Searching for the best lower bound from a fixed number of operators: 7 electrons in 5 orbitals of SF at 3.00 Å

SF, with its nuclei 3.00 Å apart along z. We keep 7 electrons in 5 localized ROHF/cc-pVTZ orbitals of the doublet, and freeze the other 18. Filled in the mean field: 1 = s(S), 2 = σ(S–F), 3 = px(S). Half filled: 4 = py(S). Empty: 5 = σ*(S–F).

Let a_p and b_p remove an up and a down electron from orbital p, and E_pq = a_p†a_q + b_p†b_q. Then H = Σ h_pq E_pq + ½ Σ (pq|rs) (E_pq E_rs − δ_qr E_ps) is defined by these rounded integrals, with h_pq = h_qp and (pq|rs) = (qp|rs) = (rs|pq). Any others are set to zero. That can drop small repulsion integrals. With that and the rounding, this H is only a model of the active space. Energies are in millihartree.
h11 = −3308, h22 = −2171, h33 = −2755, h44 = −2777, h55 = −2547, h12 = −38, h15 = −56, h25 = −325
(11|11) = 537, (11|22) = 248, (11|33) = 491, (11|44) = 497, (11|55) = 408, (22|22) = 570, (22|33) = 235, (22|44) = 237, (22|55) = 379, (33|33) = 489, (33|44) = 440, (33|55) = 368, (44|44) = 504, (44|55) = 372, (55|55) = 407
(12|12) = 22, (13|13) = 109, (14|14) = 110, (15|15) = 78, (23|23) = 6, (24|24) = 6, (25|25) = 176, (34|34) = 27, (35|35) = 21, (45|45) = 21
(11|12) = −5, (11|15) = −7, (11|25) = 124, (22|12) = 14, (22|15) = 32, (22|25) = −181, (33|25) = 105, (44|25) = 106, (55|12) = 6, (55|15) = 14, (55|25) = 8
(12|15) = 41, (13|35) = 3, (14|45) = 3, (15|25) = −6, (23|35) = 11, (24|45) = 11

E₀ is the lowest energy of this finite-basis H for 7 electrons with total spin 1/2. ⟨H⟩ is linear in the moments γ_pq = ⟨E_pq⟩ and Γ(pq|rs) = ⟨E_pq E_rs⟩ − δ_qr γ_ps, the spin-free one- and two-electron reduced density matrices (RDMs). As H is real, we can take the state to be real, with γ_pq = γ_qp and Γ(pq|rs) = Γ(rs|pq) = Γ(qp|sr). Minimizing ⟨H⟩ over all values of the moments that meet a chosen set of necessary conditions is a semidefinite program, and gives a lower bound (the variational 2-RDM method, or bootstrap).

Our operators are the excitations E_pq, the triplet excitations M_pq = √6 b_p†a_q, the singlet pairs S_pq = b_q a_p + b_p a_q, the triplet pairs T_pq = √6 a_q a_p, the hole pairs S† and T†, and c_p = √2 a_p and c†. The square roots only clear fractions. Averaging a state over all directions of its spin leaves γ and Γ unchanged, so we always do so, for trial states too. Then γ and Γ determine the averages of our operators' products. Normal ordering gives
⟨E_pq†E_rs⟩ = δ_pr γ_qs + Γ(qp|rs)
⟨M_pq†M_rs⟩ = 3δ_pr γ_qs − Γ(qp|rs) − 2Γ(qs|rp)
⟨S_pq†S_rs⟩ = Γ(pr|qs) + Γ(ps|qr)

The N-representability conditions that we impose are:
- Sum rules, two for the number of electrons and one for the total spin: Σ γ_pp = 7, Σ_r Γ(pq|rr) = 6γ_pq and Σ Γ(pq|qp) = −12.
- Box bounds: 0 ≤ γ_pp ≤ 2, 0 ≤ Γ(pp|qq) ≤ 4, and any other γ is within ±1 and Γ within ±2.
- ⟨A†A⟩ ≥ 0 for each single operator A above.
- The square O†O has ⟨O†O⟩ ≥ 0 for every real combination O of the operators in a chosen basis, so that their moment matrix ⟨A†B⟩ is positive semidefinite. It has a block for each type of operator, and the constant 1 counts as type E. Complete blocks give the P (S, T), Q (S†, T†) and G (E, M) conditions.

This H is small enough to diagonalize, so we do that first. To make a trial state, we take the main kets of the exact lowest state, and optimize and round their amplitudes. This trial state, which we don't normalize, gives an upper bound. In its kets, pq creates the singlet pair a_p†b_q† + a_q†b_p†, pp creates a_p†b_p†, and a lone p creates a_p†.
ψ = 50|11 22 33 4⟩ − 32|11 33 55 4⟩ + 29|11 25 33 4⟩ + 24|11 33 45 2⟩ − 3|12 33 55 4⟩ − |14 33 55 2⟩ − |22 33 55 4⟩
Its energy is U ≈ −11944.226. The orbitals hold 2.00, 1.30, 2.00, 1.00 and 0.71 electrons, each rounded separately. By the gap we mean U minus the lower bound, and by a gain or loss a rise or fall of the lower bound. We also solve with complete blocks beforehand, and use that bound and E₀ to judge our progress and decide when to stop.

We start with the operators that act on a single orbital:
Complete blocks: c, c†
Block E: 1, E11, E22, E33, E44, E55
Block M: M11, M22, M33, M44, M55
Block S: S11, S22, S33, S44, S55
Block S†: S11†, S22†, S33†, S44†, S55†
The bound is then −14659.

We may add 8 operators, and want the smallest gap. We first choose them greedily. At each step we look for single operators or small groups that would rule out the current minimizer, and shortlist them, mainly by cheap estimates that use ψ. We try each candidate by solving again, and keep the one that raises the bound most per operator. Those that we show or work through are picked afterwards: the winner, and a sample that favours large gains and violations. Choices are made before rounding, and ties or very near ties are broken arbitrarily. Gains, losses and computed bounds follow from the rounded gaps, so a very small gain or loss shows as zero. Moments, matrix entries, weights and other diagnostics are each rounded from unrounded values, so they can disagree in the last digits, or show as zero when small. Numbers are computed in floating point unless they are called proved. Proved bounds are rounded outwards, and the windows between them come from the printed numbers. By the minimizer we mean the optimal moments, taken near their analytic centre if they aren't unique.

The dual solution is a certificate: it writes ⟨H⟩ as the bound plus nonnegative terms, such as weighted squares. A term's slack is its value in ψ, so the slacks add up to the gap and show where the bound, or ψ, falls short. In a tight certificate, an operator's square can therefore have a large weight only if the operator nearly annihilates ψ. A certificate's split into squares isn't unique, so squares that we quote in different places can come from different splits. In tables, O combines the new operators, and perhaps some already in the basis, so that its square has a negative average at the minimizer.

Step 1. The gap is 2715. We try 24 candidates, and show 8.
The off-diagonal moments that lower the minimizer's energy most, relative to ψ, are Γ(22|25) = 2 (0.34 in ψ; coefficient −362 in ⟨H⟩, counting every term with this moment), Γ(11|25) = −2 (0.25 in ψ; coefficient 248 in ⟨H⟩) and Γ(25|33) = −2 (0.25 in ψ; coefficient 210 in ⟨H⟩).
add | O | ⟨O†O⟩ | in ψ | gain
E25 | E25 + 0.8 E44 − 0.6 E22 | −4.9 | 0.51 | 1153
E52 | E52 + 0.9 E44 − 0.8 E22 | −5.8 | 1.3 | 1360
M21, M25, M52 | M22 − 0.8 M21 + 0.8 M25 + 0.3 M52 | −26 | 2.6 | 1680
M25 | M25 − 0.8 M11 + 0.7 M22 | −17 | 1.1 | 1498
M52 | M52 + 0.9 M55 − 0.8 M11 | −18 | 5.9 | 1131
S25 | S25 + S44 | −7.7 | 0.24 | 1234
S15† | S15† + S33† | −8.0 | 0 | 109
S25† | S22† − S25† | −9.0 | 0.18 | 1861
We keep S25†, which puts a singlet pair into σ(S–F) and σ*(S–F). To see why S25† and S22† go together, note that S25†|11 25 33 4⟩ = −S22†|11 33 55 4⟩ and S25†|11 33 45 2⟩ = 0.5 S22†|11 33 55 4⟩. In ψ, |11 25 33 4⟩, |11 33 45 2⟩ and |11 33 55 4⟩ have amplitudes 29, 24 and −32, so they cancel in S25† − 0.53 S22†. Its square averages to less than 0.0001 in ψ, against 0.23 for S25† alone. The new certificate has S25† in the square of S25† − 0.8 S22† − 0.29 S55† + 0.11 S11† + …, with weight 184, and its cross terms with S25† supply all of the coefficient 82 of Γ(12|15) in ⟨H⟩.

Step 2. The gap is 854. We try 22 candidates, and show 8.
Terms with most slack, taking at most one from each block: 82(2 + Γ(12|51)) has 154; 64(2 + Γ(15|22)) has 130.
(a) The minimizer has Γ(11|12) = 2 (0.03 in ψ; coefficient −10 in ⟨H⟩), γ11 = 1.96, γ12 = 0.05, γ22 = 0.66, Γ(11|11) = 1.96, Γ(11|22) = 1.23 and Γ(12|21) = −0.62. For O = M11 + M12,
⟨O†O⟩ = [3γ11 − 3Γ(11|11)] + [3γ22 − 2Γ(11|22) − Γ(12|21)] + 2[3γ12 − 3Γ(11|12)] = 0.00 + 0.14 − 11.70 = −11.56, against less than 0.1 in ψ.
Adding M12 would constrain Γ(12|22), Γ(12|55), Γ(15|52) and Γ(11|12), whose box-bound terms have slack 56 + 25 + 24 + 20 = 125. It gains 80.
(b) The minimizer has Γ(11|15) = 2 (0.02 in ψ; coefficient −14 in ⟨H⟩), Γ(11|55) = 1.61 and Γ(15|51) = −0.82. For O = M11 + 0.8 M51,
⟨O†O⟩ = [3γ11 − 3Γ(11|11)] + 0.64[3γ11 − 2Γ(11|55) − Γ(15|51)] − 4.8Γ(11|15) = 0.00 + 2.23 − 9.60 = −7.37, against 2.4 in ψ.
Adding M51 would constrain Γ(15|22), Γ(15|55), Γ(11|15), Γ(14|45) and Γ(13|35), whose box-bound terms have slack 130 + 57 + 28 + 12 + 12 = 239. It gains 72.
(c) The minimizer has Γ(12|51) = −2 (−0.12 in ψ; coefficient 82 in ⟨H⟩), Γ(11|25) = −2 (0.25 in ψ; coefficient 248 in ⟨H⟩), γ55 = 0.83, Γ(22|55) = 0.41 and Γ(25|52) = 0.41. For O = M11 − 0.9 M25,
⟨O†O⟩ = [3γ11 − 3Γ(11|11)] + 0.81[3γ55 − 2Γ(22|55) − Γ(25|52)] + 1.8[Γ(11|25) + 2Γ(12|51)] = 0.00 + 1.02 − 10.80 = −9.78, against 1.3 in ψ.
Adding M25 would constrain Γ(12|51), Γ(11|25), Γ(23|35), Γ(25|33) and 2 more, whose box-bound terms have slack 154 + 44 + 41 + 32 + 61 = 332. It gains 288.
Gains from other candidates: E51 → 163; M12 and M52 → 404; M15 → 91; S12 → 90; S12† → 98.
We keep M25, which moves an electron from σ*(S–F) to σ(S–F) and flips its spin. The new certificate has M25 in the square of M25 + 0.86 M55 − 0.67 M11 − 0.18 M33 + …, with weight 30, and its cross terms with M25 supply all of the coefficient 82 of Γ(12|51) in ⟨H⟩.

Step 3. The gap is 566. We try 24 candidates, and show 7.
Terms with most slack: 64(2 + Γ(15|22)) has 130; the square of M25 + 0.86 M55 − 0.67 M11 − 0.18 M33 + … with weight 30 has 85; 28(2 + Γ(15|55)) has 57.
(a) The minimizer has Γ(11|15) = 2 (0.02 in ψ; coefficient −14 in ⟨H⟩), γ11 = 2.00, γ15 = 0.04, γ55 = 1.10, Γ(11|11) = 2.00, Γ(11|55) = 2.19 and Γ(15|51) = −1.09. For O = M11 + M15,
⟨O†O⟩ = [3γ11 − 3Γ(11|11)] + [3γ55 − 2Γ(11|55) − Γ(15|51)] + 2[3γ15 − 3Γ(11|15)] = 0.00 + 0.01 − 11.76 = −11.75, against less than 0.1 in ψ.
Adding M15 would constrain Γ(15|22), Γ(15|55), Γ(11|15), Γ(12|55) and 3 more, whose box-bound terms have slack 130 + 57 + 28 + 25 + 48 = 288. It gains 111.
(b) The minimizer has Γ(15|55) = −2 (0.02 in ψ; coefficient 28 in ⟨H⟩) and Γ(55|55) = 0.33. For O = E15 + 0.8 E55 − 0.6 E11,
⟨O†O⟩ = [γ55 + Γ(15|51)] + 0.64[γ55 + Γ(55|55)] + 0.36[γ11 + Γ(11|11)] + 1.6Γ(15|55) − 1.2[γ15 + Γ(11|15)] − 0.96Γ(11|55) = 0.01 + 0.92 + 1.44 − 3.20 − 2.45 − 2.10 = −5.38, against 0.79 in ψ.
Adding E15 would constrain Γ(15|22), Γ(15|55) and Γ(11|15), whose box-bound terms have slack 130 + 57 + 28 = 215. It gains 210.
Gains from other candidates: E12 → 98; M12 → 86; M51 → 91; S12 → 83; T15† and T25† → 45.
We keep E15, which moves an electron from σ*(S–F) to s(S). Since E15 puts an electron into the nearly full s(S), it nearly annihilates ψ, and its square averages to only 0.0032 there. The new certificate has E15 in the square of E15 + 0.35 E22 + 0.15 E55 − 0.27 + …, with weight 92, and its cross terms with E15 supply all of the coefficient 64 of Γ(15|22) in ⟨H⟩.

Step 4. The gap is 356. We try 22 candidates, and show 12.
(a) The minimizer has Γ(12|22) = −2 (0.00 in ψ; coefficient 28 in ⟨H⟩), Γ(11|22) = 1.69, Γ(12|21) = −0.85 and Γ(22|22) = 0.19. For O = S22 + 0.9 S12,
⟨O†O⟩ = 2Γ(22|22) + 0.81[Γ(11|22) + Γ(12|21)] + 3.6Γ(12|22) = 0.38 + 0.68 − 7.20 = −6.14, against 3.1 in ψ.
Adding S12 would constrain Γ(12|22), Γ(15|25) and Γ(11|12), whose box-bound terms have slack 56 + 23 + 20 = 99. It gains 83.
(b) The minimizer has Γ(11|12) = 2 (0.03 in ψ; coefficient −10 in ⟨H⟩), γ11 = 1.99 and Γ(11|11) = 1.99. For O = M11 + 0.8 M21,
⟨O†O⟩ = [3γ11 − 3Γ(11|11)] + 0.64[3γ11 − 2Γ(11|22) − Γ(12|21)] − 4.8Γ(11|12) = 0.00 + 2.20 − 9.60 = −7.40, against 1.2 in ψ.
Adding M21 would constrain Γ(12|22), Γ(12|55), Γ(15|52) and Γ(11|12), whose box-bound terms have slack 56 + 25 + 24 + 20 = 125. It gains 61.
(c) The minimizer has Γ(12|55) = −2 (0.07 in ψ; coefficient 12 in ⟨H⟩) and Γ(11|12) = 2 (0.03 in ψ; coefficient −10 in ⟨H⟩). For A = E12, B = E55 and C = E11,
⟨A†A⟩ = γ22 + Γ(12|21) = 0.01
⟨A†B⟩ = Γ(12|55) = −2, ⟨B†B⟩ = γ55 + Γ(55|55) = 1.41
⟨A†C⟩ = γ12 + Γ(11|12) = 2.09, ⟨B†C⟩ = Γ(11|55) = 2.18, ⟨C†C⟩ = γ11 + Γ(11|11) = 3.98
So O = A + 0.8B − 0.6C has ⟨O†O⟩ = −5.5, against 0.84 in ψ.
Adding E12 would constrain Γ(12|22), Γ(12|55) and Γ(11|12), whose box-bound terms have slack 56 + 25 + 20 = 101. It gains 115.
Gains from other candidates: E13, E31 and E35 → 24; E21 → 90; M12 → 83; M51 → 44; S15 → 18; S25 → 109; S12† → 100; S15† → 24; T15 and T25 → 24.
We keep E12, which moves an electron from σ(S–F) to s(S). Since E12 puts an electron into the nearly full s(S), it nearly annihilates ψ, and its square averages to only 0.0054 there. The new certificate has E12 in the square of E12 + 0.26 E22 − 0.11 E15 − 0.22 + …, with weight 55, and its cross terms with E12 supply all of the coefficient 28 of Γ(12|22) in ⟨H⟩.

Step 5. The gap is 240.8. We try 22 candidates, and show 9.
The minimizer has Γ(15|25) = 2 (0.05 in ψ; coefficient −12 in ⟨H⟩), Γ(11|22) = 1.73, Γ(12|21) = −0.86 and Γ(55|55) = 0.33. For O = S12 − S55,
⟨O†O⟩ = [Γ(11|22) + Γ(12|21)] + 2Γ(55|55) − 4Γ(15|25) = 0.87 + 0.66 − 8.00 = −6.47, against 1.9 in ψ.
Adding S12 would constrain Γ(15|25), whose box-bound term has slack 23. It gains 23.0.
Other candidates:
add | O | ⟨O†O⟩ | in ψ | gain
E25 | E15 − 0.9 E25 | −3.0 | 0.59 | 100.3
E25, E51, E52 | E15 − E52 − 0.9 E25 + 0.8 E51 | −13 | 1.3 | 169.0
M12 | M12 + 0.8 M55 | −5.1 | 0.56 | 23.2
M15 | M15 − M33 | −8.0 | 0.01 | 50.3
M51 | M51 + 0.9 M25 − 0.6 M44 | −11 | 4.7 | 42.6
S25 | S22 − S25 | −3.9 | 0.88 | 109.9
S12† | S12† − S55† | −7.7 | 1.8 | 23.8
S15† | S15† + S44† | −8.0 | 0 | 49.4
We keep S25, which takes a singlet pair from σ(S–F) and σ*(S–F). Note that S25|11 25 33 4⟩ = S22|11 22 33 4⟩ and S25|11 33 45 2⟩ = −0.5 S22|11 22 33 4⟩. In ψ, |11 25 33 4⟩, |11 33 45 2⟩ and |11 22 33 4⟩ have amplitudes 29, 24 and 50, so they cancel in S25 − 0.34 S22. Its square averages to 0.0033 in ψ, against 0.24 for S25 alone. The new certificate has S25 in the square of S25 − 0.67 S22 − 0.35 S55 − 0.04 S44 + …, with weight 47, and its cross terms with S25 supply −127 of the coefficient −362 of Γ(22|25) in ⟨H⟩.

Steps 6 to 8, showing only what we keep:
step | gap | add | O | ⟨O†O⟩ | in ψ | gain
6 | 130.9 | S15† | S15† + S44† | −8.0 | 0 | 50.3
7 | 80.6 | M51 | M25 + 0.9 M51 | −6.4 | 4.5 | 41.1
8 | 39.5 | S12† | S12† + S15† | −0.82 | 0.005 | 9.1

With 8 operators added, the bound is −11974.6 and the gap is 30.4.

Later choices can make earlier ones redundant, so we next try swaps. We take out each of the added operators in turn, try up to 20 likely others in its place, and list the best of them. For up to seven rounds we make the best swap, unless it gains very little. After the first round, a table may show only the best swap and a random sample of the others.

Swap 1. The gap is 30.4.
Slack in each block or other part of the certificate, leaving out any that rounds to zero: box bounds 3.5, single operators 4.9, E 1.3, M 18.2, S 0.5, S† 1.4, c† 0.6.
take out | gap without it | put in | gap then
E12 | 83.0 | E25 | 29.81
E15 | 162.5 | E52 | 47.2
M25 | 92.2 | M52 | 43.4
M51 | 52.4 | M15 | 27.80
S25 | 147.5 | E25 | 67.8
S12† | 39.5 | E25 | 32.6
S15† | 86.5 | S15 | 46.1
S25† | 566 | E52 | 267.7
Without M51, the minimizer has Γ(13|35) = −2 (−0.02 in ψ; coefficient 6 in ⟨H⟩), γ33 = 1.83, γ55 = 0.85, Γ(11|55) = 1.68, Γ(15|33) = 0.10, Γ(15|51) = −0.84 and Γ(33|33) = 1.66. For O = M15 − 0.9 M33,
⟨O†O⟩ = [3γ55 − 2Γ(11|55) − Γ(15|51)] + 0.81[3γ33 − 3Γ(33|33)] + 1.8[2Γ(13|35) + Γ(15|33)] = 0.03 + 0.41 − 7.02 = −6.58, against 0.01 in ψ.
We swap M51 for M15.

Swap 2. The gap is 27.80.
Terms with most slack: the square of M11 − 0.7 M25 + 0.68 M22 + 0.64 M44 + … with weight 12 has 13; the square of T25† with weight 14 has 5; 2.0(2 − Γ(25|33)) has 3.5.
take out | gap without it | put in | gap then
E12 | 48.7 | E25 | 26.91
E15 | 77.1 | E52 | 36.9
M15 | 52.4 | M51 | 30.4
M25 | 86.0 | M52 | 41.4
S25 | 142.2 | E25 | 64.7
S25† | 540 | E52 | 242.1
Without E12, the minimizer has Γ(25|44) = −1.80 (0.12 in ψ; coefficient 212 in ⟨H⟩), Γ(25|33) = 2 (0.25 in ψ; coefficient 210 in ⟨H⟩), γ33 = 1.67, γ44 = 1.07, γ55 = 1.14, Γ(25|52) = −0.21, Γ(33|33) = 1.35, Γ(33|44) = 1.81 and Γ(44|44) = 0.14. For O = E25 + 0.9 E44 − 0.7 E33,
⟨O†O⟩ = [γ55 + Γ(25|52)] + 0.81[γ44 + Γ(44|44)] + 0.49[γ33 + Γ(33|33)] + 1.8Γ(25|44) − 1.4Γ(25|33) − 1.26Γ(33|44) = 0.93 + 0.98 + 1.48 − 3.24 − 2.80 − 2.28 = −4.93, against 0.77 in ψ.
We swap E12 for E25.

Swap 3. The gap is 26.91.
take out | gap without it | put in | gap then
E15 | 129.0 | E12 | 61.7
E25 | 48.7 | E12 | 27.80
M25 | 89.5 | M52 | 38.6
S25 | 66.5 | E52 | 22.67
S15† | 57.0 | S15 | 38.1
Without S25, the minimizer has Γ(22|25) = 0.72 (0.34 in ψ; coefficient −362 in ⟨H⟩), γ25 = 0.37 (0.12 in ψ; coefficient −650 in ⟨H⟩), γ22 = 1.07, γ55 = 0.94, Γ(22|22) = 0.84, Γ(25|25) = −0.76 and Γ(25|52) = −0.07. For O = E25 + 0.8 E52 − 0.7 E22,
⟨O†O⟩ = [γ55 + Γ(25|52)] + 0.64[γ22 + Γ(25|52)] + 0.49[γ22 + Γ(22|22)] + 1.6Γ(25|25) − 1.4[γ25 + Γ(22|25)] − 1.12Γ(22|25) = 0.87 + 0.64 + 0.94 − 1.22 − 1.53 − 0.81 = −1.11, against 0.50 in ψ.
We swap S25 for E52.

Swap 4. The gap is 22.67.
take out | gap without it | put in | gap then
E15 | 124.1 | E12 | 22.69
E25 | 103.4 | S25 | 43.2
E52 | 66.5 | S25 | 26.91
M15 | 47.7 | M51 | 26.18
M25 | 81.2 | M52 | 36.5
S12† | 103.1 | E12 | 23.74
S15† | 52.5 | S15 | 33.7
S25† | 315 | S25 | 125.0
These swaps would gain very little, if anything, so we stop.

A greedy search favours the blocks that it has already opened. So for each block that lacks more than 5 operators at the start, we also try filling it first, and using the others only once it stops gaining. In both stages we undo any last steps that gain little per operator. These are the operators picked, with the gap after each:
Block E first: E52 → 1355; E25 → 988; E15 → 714; E12 → 427; E21 → 270.4; E32 and E35 → 237.1; E23 → 202.1.
Block M first: M25 → 1217; M12, M15, M21 and M51 → 690; M52 → 599; M42 and M54 → 560.
Block S first: S25 → 1481; S15 → 1387; S12 → 1157; S24 and S45 → 1098; S23 and S35 → 1025; S25† → 445.
Block S† first: S25† → 854; S15† → 745; S12† → 445; S24† and S45† → 422; S23† and S35† → 353; E15 → 224.5.
Block T first: we find no operator or small group in it that is worth adding.
Block T† first: T12†, T15† and T25† → 2570; S25† → 730; E25 → 498; M15 → 271.3; S12† → 164.9; M52 → 90.4.
We also try a beam search, with a tighter shortlist. It extends each basis by only its most promising candidates, and keeps the best four such bases of each size, counting those with equal gaps as one. It picks these, with the gap after each: S25† → 854; M25 → 566; E15 → 356; E12 → 240.8; E25 → 140.5; E52 → 72.6; M15 → 48.0; S15† → 23.74.

We can also work downwards, by completing blocks and then repeatedly dropping the new operators that the certificate needs least, until few enough are left:
blocks completed | new operators | gap with them all | left after pruning | gap
all | 80 | 3.41 | E25, E51, E52, S23†, S24†, S25†, S35†, S45† | 344
We also try completing block E, block M, block S, block S†, block T or block T†, but even that doesn't beat the greedy choice, so we don't prune them.

The best choice that we kept is E15, E25, E52, M15, M25, S12†, S15† and S25†, with a gap of 22.67 against the greedy 30.4. It has 5 operators in common with the greedy choice.

Completing every block, which gives all of P, Q and G, would leave a gap of 3.41. Adding the T1 and T2 conditions as well, ⟨O†O + OO†⟩ ≥ 0 for every cubic O, would leave 0.508.

The sum-of-squares certificate for the conditions that we chose, rounded to rational numbers and verified in exact arithmetic, proves E₀ ≥ −11966.90. These are some of its main squares:
weight | operator | slack
104 | E22 − 0.7 E25 − 0.51 E52 − 1.84 + … | 0.7
102 | S25† − 0.82 S22† − 0.21 S55† + 0.13 S11† + … | 0.1
97 | S11† + 0.27 S44† + 0.27 S33† + 0.21 S55† + … | 0.9
31 | M11 − 0.28 M25 + 0.24 M33 + 0.24 M44 + … | 4.7
30 | S12† + 0.41 S22† + 0.22 S55† + 0.09 S44† + … | 0.001
3.7 | M25 − 0.88 M33 − 0.88 M44 − 0.71 M22 + … | 7.0
Note that S22†|11 33 55 4⟩ = S55†|11 22 33 4⟩. These kets have amplitudes −32 and 50 in ψ, so they cancel in S22† + 0.64 S55†. Its square averages to 0 in ψ, against 0.82 for S22† alone.

With the trial state, we have proved −11966.90 ≤ E₀ ≤ −11944.22, a window of 22.68. Our earlier diagonalization gave E₀ ≈ −11944.65, so the lower bound is off by 22.25 and the upper by 0.43.